Choosing N-representability conditions beyond P, Q and G: 6 electrons in 5 orbitals of fluoroacetylene with its C1–H bond stretched to 1.45 Å

Fluoroacetylene (C₂HF, SMILES C#CF, with its heavy atoms numbered from the left), with its C1–H bond stretched from 1.05 to 1.45 Å. Bond lengths in Å: C1–C2 1.19. We keep 6 electrons in 5 localized RHF/6-31G* orbitals, and freeze the other 16. Filled in the mean field: 1 = p(F), 2 = σ(C1–H), 3 = π(C1–C2). Empty: 4 = σ*(C1–H), 5 = π*(C1–C2).

H = Σ h_pq E_pq + ½ Σ (pq|rs)(E_pq E_rs − δ_qr E_ps), where E_pq = a_p†a_q + b_p†b_q, and a and b annihilate up and down electrons. Our bounds are for this finite model, defined by these rounded integrals, with h_pq = h_qp, (pq|rs) = (qp|rs) = (rs|pq) and all others zero. All energies are in millihartree.
h11 = −2487, h22 = −2226, h33 = −2171, h44 = −1669, h55 = −1854, h13 = −68, h15 = −16, h24 = −258, h35 = −29
(11|11) = 886, (11|22) = 166, (11|33) = 278, (11|44) = 158, (11|55) = 326, (22|22) = 588, (22|33) = 353, (22|44) = 574, (22|55) = 371, (33|33) = 498, (33|44) = 334, (33|55) = 492, (44|44) = 619, (44|55) = 352, (55|55) = 515
(12|12) = 1, (13|13) = 5, (15|15) = 30, (23|23) = 18, (24|24) = 163, (25|25) = 31, (34|34) = 12, (35|35) = 135, (45|45) = 21
(11|13) = 14, (11|15) = 113, (11|24) = 27, (11|35) = −77, (22|13) = −18, (22|15) = −29, (22|24) = 31, (22|35) = 105, (33|13) = −4, (33|15) = −32, (33|24) = 94, (33|35) = −4, (44|13) = −17, (44|15) = −27, (44|24) = −25, (44|35) = 99, (55|15) = −27, (55|24) = 103, (55|35) = −11
(12|23) = −3, (12|25) = −4, (12|34) = −2, (12|45) = −3, (13|24) = −6, (13|35) = −22, (14|23) = −2, (14|25) = −3, (14|34) = −2, (14|45) = −3, (15|24) = −10, (15|35) = −7, (23|25) = 22, (23|34) = 14, (23|45) = 17, (24|35) = 39, (25|34) = 16, (25|45) = 24, (34|45) = 15

How cheaply can we bound the energy E of the lowest singlet to within 0.15? The variational 2-RDM (two-electron reduced density matrix) lower bound, or bootstrap, is a semidefinite program. Its unknowns are the one- and two-body moments (expectation values), and it minimizes ⟨H⟩ under conditions that the true state meets. The moments that it finds, the minimizer, need not be those of any state. They can be taken real, and averaged over spin rotations and the changes of orbitals' signs that leave H unchanged. We start with the sum rules ⟨N⟩ = 6, ⟨E_pq N⟩ = 6⟨E_pq⟩ and ⟨S²⟩ = 0, and with ⟨O†O⟩ ≥ 0 for every O that removes two electrons (the P condition), adds two (Q) or moves one (G). At each step we try further conditions, going on to larger ones, up to a limit, if none gains much. We shortlist them by their results, and from that list keep the cheapest that meets the target, or else the cheapest that gains at least three quarters as much as the best.

For orbital 1, say, α1 = a1†a1, β1 = b1†b1, α1′ = 1 − α1, n1 = E11, m1 = 2 − n1, S1 is its spin, and s1 and d1 project on single and double occupation. A configuration lists the number of electrons in each orbital. The upper bound comes from a truncated configuration-interaction (CI) trial state, here CI in the configurations 22200, 22002, 20220, 21111, 20022, 12102, 21210, 20202, 11211, 02202, 22020 and 10122, at −8707.279. Its main configurations, with their weights rounded down, are 22200 94.8%, 22002 2.3%, 20220 2.1%, 21111 0.39%, 20022 0.06%, 12102 0.06%. We build several such states with the help of full CI, which is affordable here, and pick one with a small error. Full CI also guides the search, by showing how much is left to gain. Numbers are computed in floating point unless they are called proved. Proved bounds are rounded outwards. Unproved energies and gains can be off by 1 in their last digit, as we round them so that they add up. Working uses the printed numbers, an expectation value given without working uses the unrounded moments, and a 0 may be a small number rounded.

Step 1. P, Q and G give −8709.835, which leaves a gap of 2.556. We show a few of the moments, rounded, in units of 10⁻⁵. We mostly pick ones that differ a lot from the trial state's, or that a test below depends on.
moment | meaning | trial state | minimizer
d5 | π*(C1–C2) doubly occupied | 2545 | 2902
m2n5 | holes in σ(C1–H) times electrons in π*(C1–C2) | 774 | 2016
S2·S3 | spin correlation of σ(C1–H) and π(C1–C2) | −291 | −23
S2·S5 | spin correlation of σ(C1–H) and π*(C1–C2) | 33 | 27
S4·S5 | spin correlation of σ*(C1–H) and π*(C1–C2) | −304 | −28
E42² | a pair from σ(C1–H) to σ*(C1–H) | −29494 | −30936
E53² | a pair from π(C1–C2) to π*(C1–C2) | −30767 | −32328
Against the trial state, the minimizer changes the terms of H that move no electrons by +3.27. Among the others, it saves most on moving a pair from σ(C1–H) to σ*(C1–H) (−2.35), then a pair from π(C1–C2) to π*(C1–C2) (−2.11), then a pair from σ(C1–H) to π*(C1–C2) (−1.07).
With K = n4 + n5 electrons excited, ⟨K(K − 1)⟩/⟨K⟩ would be 1 for double excitations alone. It is 1.05 in the trial state and 1.36 in the minimizer, whose excitations come in larger bunches.

Erdahl's T1 condition is ⟨O†O + OO†⟩ ≥ 0 for any sum O of products of three annihilators. The three-body terms cancel. T2 is like T1, but for products of a creator followed by two annihilators. The negative eigenvalues of the whole T1 matrix, over spin orbitals, add up to −5745 in those units, with most weight on products of the orbitals 245 (15%), 234 (15%), 345 (15%) and 235 (14%). Those of T2 add up to −35037, led by 5†24 (7%), 3†24 (7%), 2†35 (7%) and 4†35 (7%).

To find the numbered tests, we scan thousands of simple inequalities at the minimizer, and pick a few that it breaks, favouring short ones with a large estimated gain. For contrast, we sometimes add one that it meets.

(1) This tests the amplitude for moving two electrons from π(C1–C2) and σ*(C1–H) to σ(C1–H) and π*(C1–C2) with the T1 operators u = a2a4b5, v = a2b4a5 and w = a3a4b4, writing (u,v) for ⟨u†v + vu†⟩.
(u,u) = ⟨α2α4β5 + α2′α4′β5′⟩ = ⟨α2′ − α2′α4 − α2′β5 + α4β5⟩ = 2602 − 2602 − 513 + 514 = 1
(v,v) = ⟨α2β4α5 + α2′β4′α5′⟩ = ⟨α2′ − α2′β4 − α2′α5 + β4α5⟩ = 2602 − 2567 − 495 + 514 = 54
(w,w) = ⟨α3α4β4 + α3′α4′β4′⟩ = ⟨α3′ − α3′α4 − α3′β4 + α4β4⟩ = 2855 − 486 − 501 + 2566 = 4434
(u,v) = ⟨−a4†b5†b4a5⟩ = −19
(u,w) = ⟨a2†b5†b4a3⟩ = −1078
(v,w) = ⟨−a2†a5†a4a3⟩ = 1159
For O = 2u − 2v + w, (O,O) = 4(1) + 4(54) + 4434 − 8(−19) + 4(−1078) − 4(1159) = −4142, which is impossible. The trial state gives 289.

(2) The spin of σ(C1–H) can couple to π*(C1–C2) only while that holds one electron, and S2·S5 is −¾ in a singlet and ¼ in a triplet. So S2·S5 ≤ ¼ s5.
⟨¼ s5 − S2·S5⟩ = ¼(40) − 27 = −17, which is impossible. The trial state gives 70. Mixing in 17/87 ≈ 20% of the trial state would repair it, so alone it can close at most that much of the gap.

Braces limit O to some orbitals. Three sets in braces give the orbitals for each of O's three factors. Doublet or quartet limits O to that spin.
A condition's cost is its number of Lagrange multipliers: one for an equation or inequality, and r(r + 1)/2 for each spin block with r rows, which makes 1000 for P, Q and G. Its least eigenvalue is that of its matrix at the current minimizer, in the moments' units, with a row for each distinct product of operators. Its gain is the rise in the bound when we add it and solve again.
To search for good orbitals for a type of condition, we estimate the gains of many choices, solve with up to three of the most promising, and list the best. Other candidates may just take the orbitals of a numbered test. In all we solve with 15 conditions, and list 7.
condition | cost | least eigenvalue | gain
(2) alone | 1 | – | 0.017
(1) alone | 1 | – | 1.002
T1 on {4}{2,3}{4,5} | 24 | −465 | 1.383
T1 on {2,4,5} | 37 | −109 | 0.548
T2 on {2,5} | 39 | −15 | 0.013
quartet T2 on {2,4,5} | 45 | −238 | 0.505
T1 on {2,4}{3,5}{2,3,4,5} | 146 | −474 | 1.750
We keep T1 on {4}{2,3}{4,5}, and the gap falls to 1.173.

Step 2. The unit is now 10⁻⁴.
moment | meaning | trial state | minimizer
m2m3 | holes in σ(C1–H) times holes in π(C1–C2) | 65 | 110
m2n4 | holes in σ(C1–H) times electrons in σ*(C1–H) | 939 | 963
n4n5 | electrons in σ*(C1–H) times electrons in π*(C1–C2) | 68 | 140
S2·S3 | spin correlation of σ(C1–H) and π(C1–C2) | −29 | −12
E52² | a pair from σ(C1–H) to π*(C1–C2) | −305 | −700

The negative eigenvalues of T1 add up to −248, led by 235 (16%), 234 (15%), 355 (13%) and 244 (11%). Those of T2 add up to −1397, led by 5†24 (9%), 4†35 (9%), 3†24 (8%) and 2†35 (7%).

(3) This tests the amplitude for moving a pair from σ*(C1–H) to π*(C1–C2) with the T1 operators u = a2a4b4 and v = a2a5b5.
(u,u) = ⟨α2α4β4 + α2′α4′β4′⟩ = ⟨α2′ − α2′α4 − α2′β4 + α4β4⟩ = 253 − 244 − 238 + 231 = 2
(v,v) = ⟨α2α5β5 + α2′α5′β5′⟩ = ⟨α2′ − α2′α5 − α2′β5 + α5β5⟩ = 253 − 34 − 38 + 268 = 449
(u,v) = ⟨a5†b5†b4a4⟩ = 76
For O = 9u − v, (O,O) = 81(2) + 449 − 18(76) = −757, which is impossible. The trial state gives 105.

(4) The spin of σ*(C1–H) can't pair fully with σ(C1–H) and π*(C1–C2) at once. They have spin j ≤ 1, and its product with a spin ½ is at least −(j + 1)/2. So S4·(S2 + S5) ≥ −s4.
⟨s4 + S2·S4 + S4·S5⟩ = 38 + (−10) + (−25) = 3, so it holds. The trial state gives 7.9.

(5) This tests the amplitude for moving two electrons from π(C1–C2) and σ*(C1–H) to σ(C1–H) and π*(C1–C2) with the T2 operators u = a3†a2a4, v = b5†a4b4 and w = b2†b3a4.
(u,u) = ⟨α2α3′α4 + α2′α3α4′⟩ = ⟨α2′ − α2′α3′ − α2′α4 + α3′α4⟩ = 253 − 23 − 244 + 28 = 14
(v,v) = ⟨α4β4β5′ + α4′β4′β5⟩ = ⟨β5 + α4β4 − α4β5 − β4β5⟩ = 284 + 231 − 43 − 27 = 445
(w,w) = ⟨β2′β3α4 + β2β3′α4′⟩ = ⟨β3′ − β2′β3′ + β2′α4 − β3′α4⟩ = 273 − 23 + 238 − 32 = 456
(u,v) = ⟨−a2†b5†b4a3⟩ = 78
(u,w) = ⟨a3†b3†b2a2⟩ = 76
(v,w) = ⟨−b3†b5†b4b2⟩ = 5
For O = 9u − 2v − w, (O,O) = 81(14) + 4(445) + 456 − 36(78) − 18(76) + 4(5) = −786, which is impossible. The trial state gives 189.

We can ask that a few orbitals have a positive reduced density matrix, with only the electron numbers and spins that the other orbitals can complete. Its higher moments are new unknowns, shared with any other condition on those orbitals. A density matrix has a row for each allowed state. Higher moments are chosen to make the least eigenvalue as large as possible, even where kept conditions share them.
We solve with 15 conditions, and list 7.
condition | cost | least eigenvalue | gain
T1 on {2,4,5} | 37 | −13 | 0.458
T2 on {4,5} | 39 | −0.08 | 0.000
quartet T2 on {2,4,5} | 45 | −15 | 0.541
(3) for every choice of orbitals | 60 | – | 0.243
density matrix of {2,4,5} | 91 | −2.1 | 0.657
T2 on {2,3,5}†{4}{2,3,4} | 141 | −21 | 0.459
T1 on {2,4}{3,5}{2,3,4,5} | 146 | −22 | 0.551
We keep quartet T2 on {2,4,5}, and the gap falls to 0.632.

Step 3.
moment | meaning | trial state | minimizer
m3 | holes in π(C1–C2) | 534 | 550
n4 | electrons in σ*(C1–H) | 493 | 511
m2n4 | holes in σ(C1–H) times electrons in σ*(C1–H) | 939 | 958
E23E43 | electrons from π(C1–C2) to σ(C1–H) and from π(C1–C2) to σ*(C1–H) | −2 | −14
E42E53 | electrons from σ(C1–H) to σ*(C1–H) and from π(C1–C2) to π*(C1–C2) | −720 | −801

The negative eigenvalues of T1 add up to −100, led by 245 (19%), 235 (18%), 244 (13%) and 335 (11%). Those of T2 add up to −490, led by 4†35 (10%), 3†24 (10%), 5†45 (7%) and 2†24 (6%).

(6) This tests the amplitude for moving two electrons from π(C1–C2) and σ*(C1–H) to σ(C1–H) and π*(C1–C2) with the T1 operators u = a2b4a5, v = a3b3a5, w = a3a4b4 and x = a1a4b4.
(u,u) = ⟨α2β4α5 + α2′β4′α5′⟩ = ⟨α2′ − α2′β4 − α2′α5 + β4α5⟩ = 253 − 237 − 20 + 31 = 27
(v,v) = ⟨α3β3α5 + α3′β3′α5′⟩ = ⟨α5 + α3′β3′ − α3′α5 − β3′α5⟩ = 280 + 249 − 263 − 260 = 6
(w,w) = ⟨α3α4β4 + α3′α4′β4′⟩ = ⟨α3′ − α3′α4 − α3′β4 + α4β4⟩ = 275 − 20 − 20 + 230 = 465
(x,x) = ⟨α1α4β4 + α1′α4′β4′⟩ = ⟨α1′ − α1′α4 − α1′β4 + α4β4⟩ = 8 − 3 − 3 + 230 = 232
(u,v) = ⟨a2†b4†b3a3⟩ = −7
(u,w) = ⟨−a2†a5†a4a3⟩ = 107
(u,x) = ⟨−a2†a5†a4a1⟩ = −24
(v,w) = ⟨−a4†b4†b3a5⟩ = 6
(v,x) = 0
(w,x) = ⟨−a3†a1 + a3†a1α4 + a3†a1β4⟩ = −38 + 7 + 7 = −24
For O = 13u + 8v − 3w + x, (O,O) = 169(27) + 64(6) + 9(465) + 232 + 208(−7) − 78(107) + 26(−24) − 48(6) + 16(0) − 6(−24) = −1206, which is impossible. The trial state gives 547. So alone it can close at most 1206/1753 ≈ 69% of the gap.

We solve with 12 conditions, and list 6.
condition | cost | least eigenvalue | gain
(6) alone | 1 | – | 0.035
(6) with any coefficients | 10 | −5.6 | 0.041
T1 on {2,4,5} | 37 | −3.7 | 0.064
T2 on {1,2} | 39 | 3.3 | 0.000
quartet T2 on {2,3,4} | 45 | −5.4 | 0.031
T1 on {2,4}{2,4,5}{3,4,5} | 146 | −9.6 | 0.252
We keep T1 on {2,4}{2,4,5}{3,4,5}, and the gap falls to 0.380.

Step 4.
moment | meaning | trial state | minimizer
d5 | π*(C1–C2) doubly occupied | 255 | 257
m2m3 | holes in σ(C1–H) times holes in π(C1–C2) | 65 | 53
m3n4 | holes in π(C1–C2) times electrons in σ*(C1–H) | 67 | 56
E42E53 | electrons from σ(C1–H) to σ*(C1–H) and from π(C1–C2) to π*(C1–C2) | −720 | −765
E53E24 | electrons from π(C1–C2) to π*(C1–C2) and from σ*(C1–H) to σ(C1–H) | 221 | 238
Against the trial state, the minimizer changes the terms of H that move no electrons by +0.79. Among the others, it saves most on moving two electrons from σ(C1–H) and π(C1–C2) to σ*(C1–H) and π*(C1–C2) (−0.32), then two electrons from p(F) and σ(C1–H) to σ*(C1–H) and π*(C1–C2) (−0.18), then a pair from σ(C1–H) to σ*(C1–H) (−0.16).

The negative eigenvalues of T1 add up to −26, led by 245 (21%), 145 (11%), 244 (10%) and 345 (9%). Those of T2 add up to −187, led by 5†35 (6%), 2†24 (6%), 3†24 (5%) and 5†45 (5%).

(7) This tests the amplitude for moving two electrons from π(C1–C2) and σ*(C1–H) to σ(C1–H) and π*(C1–C2) with the T2 operators u = b5†a2a5, v = b5†a3a4, w = b3†a2a3 and x = b5†a1a4.
(u,u) = ⟨α2α5β5′ + α2′α5′β5⟩ = ⟨α5 − α2′α5 + α2′β5 − α5β5⟩ = 278 − 16 + 19 − 257 = 24
(v,v) = ⟨α3α4β5′ + α3′α4′β5⟩ = ⟨α4 − α3′α4 + α3′β5 − α4β5⟩ = 250 − 13 + 257 − 26 = 468
(w,w) = ⟨α2α3β3′ + α2′α3′β3⟩ = ⟨β3′ + α2′α3′ − α2′β3′ − α3′β3′⟩ = 269 + 3 − 23 − 246 = 3
(x,x) = ⟨α1α4β5′ + α1′α4′β5⟩ = ⟨α4 − α1′α4 + α1′β5 − α4β5⟩ = 250 − 3 + 6 − 26 = 227
(u,v) = ⟨a2†a5†a4a3⟩ = −105
(u,w) = ⟨−a3†b5†b3a5⟩ = −2
(u,x) = ⟨a2†a5†a4a1⟩ = 24
(v,w) = ⟨a2†b5†b3a4⟩ = 14
(v,x) = ⟨a3†a1α4 − a3†a1β5⟩ = 3 − 32 = −29
(w,x) = 0
For O = 14u + 3v − 2w − x, (O,O) = 196(24) + 9(468) + 4(3) + 227 + 84(−105) − 56(−2) − 28(24) − 12(14) − 6(−29) + 4(0) = −219, which is impossible. The trial state gives 68. So alone it can close at most 219/287 ≈ 76% of the gap.

We solve with 24 conditions, and list 11.
condition | cost | least eigenvalue | gain
(7) alone | 1 | – | 0.036
(7) with any coefficients | 10 | −1.1 | 0.039
T1 on {2,4,5} | 37 | 0.01 | 0.000
T1 on {1,2,3} | 37 | 9477 | 0.000
T2 on {1,2} | 39 | 4.2 | 0.000
quartet T2 on {1,3,4} | 45 | −0.28 | 0.004
density matrix of {2,4,5} | 91 | −0.18 | 0.066
T1 on {2,4,5}{3,4,5}{3,4,5} | 163 | −0.71 | 0.017
T1 on {2,3,4,5} | 220 | −0.75 | 0.027
T2 on {1,3,5}†{2,4}{3,5} | 378 | −1.3 | 0.044
T1 on {2,3,4}{2,3,4}{1,3,4,5} | 379 | −2.5 | 0.110
The last addition has cut the gain of T1 on {2,4,5} from 0.064 to 0.000. We keep T1 on {2,3,4}{2,3,4}{1,3,4,5}, and the gap falls to 0.270.

Step 5. The unit is now 10⁻⁶.
moment | meaning | trial state | minimizer
d5 | π*(C1–C2) doubly occupied | 25450 | 25657
m2m3 | holes in σ(C1–H) times holes in π(C1–C2) | 6535 | 5172
m3n4 | holes in π(C1–C2) times electrons in σ*(C1–H) | 6695 | 5449
S4·S5 | spin correlation of σ*(C1–H) and π*(C1–C2) | −3039 | −3113
E42E53 | electrons from σ(C1–H) to σ*(C1–H) and from π(C1–C2) to π*(C1–C2) | −71992 | −74737

The negative eigenvalues of T1 add up to −1100, led by 345 (12%), 245 (12%), 244 (12%) and 145 (10%). Those of T2 add up to −9541, led by 5†35 (6%), 2†24 (5%), 2†35 (5%) and 3†24 (5%).

(8) W = 5 S4·S5 − 3 S2·S5 vanishes unless π*(C1–C2) has an unpaired electron. If only orbital 4 has one too, W ≥ −15/4, and if only 2 has, W ≥ −¾. If both have, W is ½ in the quartet and −4 or 3 in the doublets. So W ≥ −4 s5.
⟨4 s5 + 5 S4·S5 − 3 S2·S5⟩ = 4(4221) + 5(−3113) − 3(380) = 179, so it holds. The trial state gives 303.

(9) This tests the amplitude for moving an electron from p(F) to π(C1–C2) with the T2 operators u = b5†a4a5, v = b1†a1a4, w = b3†a3a4 and x = b1†a3a4.
(u,u) = ⟨α4α5β5′ + α4′α5′β5⟩ = ⟨β5 + α4α5 − α4β5 − α5β5⟩ = 35
(v,v) = ⟨α1β1′α4 + α1′β1α4′⟩ = ⟨α1′ − α1′β1′ − α1′α4 + β1′α4⟩ = 449
(w,w) = ⟨α3β3′α4 + α3′β3α4′⟩ = ⟨α3′ − α3′β3′ − α3′α4 + β3′α4⟩ = 2524
(x,x) = ⟨β1′α3α4 + β1α3′α4′⟩ = ⟨α3′ − β1′α3′ + β1′α4 − α3′α4⟩ = 25445
(u,v) = ⟨a1†b5†b1a5⟩ = 64
(u,w) = ⟨a3†b5†b3a5⟩ = 225
(u,x) = ⟨a3†b5†b1a5⟩ = −122
(v,w) = ⟨−a1†b3†b1a3⟩ = −301
(v,x) = ⟨−a3†a1 + a3†a1β1′ + a3†a1α4⟩ = −3065
(w,x) = ⟨b3†b1α3′ − b3†b1α4⟩ = 2448
For O = 18u − 10v − 2w − x, (O,O) = 324(35) + 100(449) + 4(2524) + 25445 − 360(64) − 72(225) − 36(−122) + 40(−301) + 20(−3065) + 4(2448) = −6615, which is impossible. The trial state gives 2048. So alone it can close at most 6615/8663 ≈ 76% of the gap.

We solve with 21 conditions, and list 11.
condition | cost | least eigenvalue | gain
(9) alone | 1 | – | 0.007
(9) with any coefficients | 10 | −15 | 0.008
T1 on {1,2,3} | 37 | 947647 | 0.000
quartet T2 on {1,3,5} | 45 | −3.6 | 0.001
density matrix of {2,4,5} | 91 | −7.6 | 0.042
quartet T2 on {1,3,4,5} | 300 | −46 | 0.029
T1 on {2,3}{4,5}{1,2,3,4,5} | 336 | −119 | 0.016
T2 on {1,3,5} | 423 | −11 | 0.001
quartet T2 on {1,3,5}†{1,3,4,5}{2,3,4,5} | 465 | −88 | 0.037
all of T1 | 875 | −181 | 0.056
quartet T2 | 1275 | −160 | 0.070
We keep all of T1, and the gap falls to 0.214.

Step 6. The unit is now 10⁻⁵.
moment | meaning | trial state | minimizer
m2m3 | holes in σ(C1–H) times holes in π(C1–C2) | 654 | 522
m3n4 | holes in π(C1–C2) times electrons in σ*(C1–H) | 670 | 547
n4n5 | electrons in σ*(C1–H) times electrons in π*(C1–C2) | 678 | 568
E42² | a pair from σ(C1–H) to σ*(C1–H) | −29494 | −29600
E42E53 | electrons from σ(C1–H) to σ*(C1–H) and from π(C1–C2) to π*(C1–C2) | −7199 | −7500

The negative eigenvalues of T2 add up to −333, led by 5†35 (10%), 2†14 (9%), 4†24 (8%) and 3†35 (6%).

T2′ extends T2 by letting each of its two squares add its own single annihilators, on any of the same orbitals, to O.
We solve with 5 conditions, and list 3.
condition | cost | least eigenvalue | gain
quartet T2 on {1,3,4,5} | 300 | −1.4 | 0.009
quartet T2 | 1275 | −6.8 | 0.019
T2′ on {1,2,3,5}†{1,2,4,5}{1,2,4,5} | 3075 | −16 | 0.079
We keep T2′ on {1,2,3,5}†{1,2,4,5}{1,2,4,5}, and the gap falls to 0.135.

These six additions cost 4544, and meet the target. Leaving out each addition in turn would lose 0.000, 0.000, 0.000, 0.000, 0.031 and 0.079. So T1 on {2,3,4}{2,3,4}{1,3,4,5}, the costliest that the target can spare, could now be dropped, which would save 379 and leave a gap of 0.135. For comparison, P, Q and G would leave 0.214 with all of T1 at a cost of 875, or 0.092 with all of T2′ at a cost of 10455.

For the conditions that we kept, the Lagrange multipliers write H as a constant plus terms with nonnegative expectation values (a sum-of-squares certificate, too long to print). Rounding them and the trial state, checking in exact arithmetic and rounding the result outwards proves −8707.414 ≤ E ≤ −8707.279.
Evaluating the certificate in the trial state shows where the remaining gap is, rounded so as to add up: 0.003 in P, 0.015 in Q, 0.042 in G, 0.022 in all of T1 and 0.053 in T2′ on {1,2,3,5}†{1,2,4,5}{1,2,4,5}. The other conditions have under 0.001 each. Full CI gives −8707.348, so 0.069 of the gap is the trial state's own error.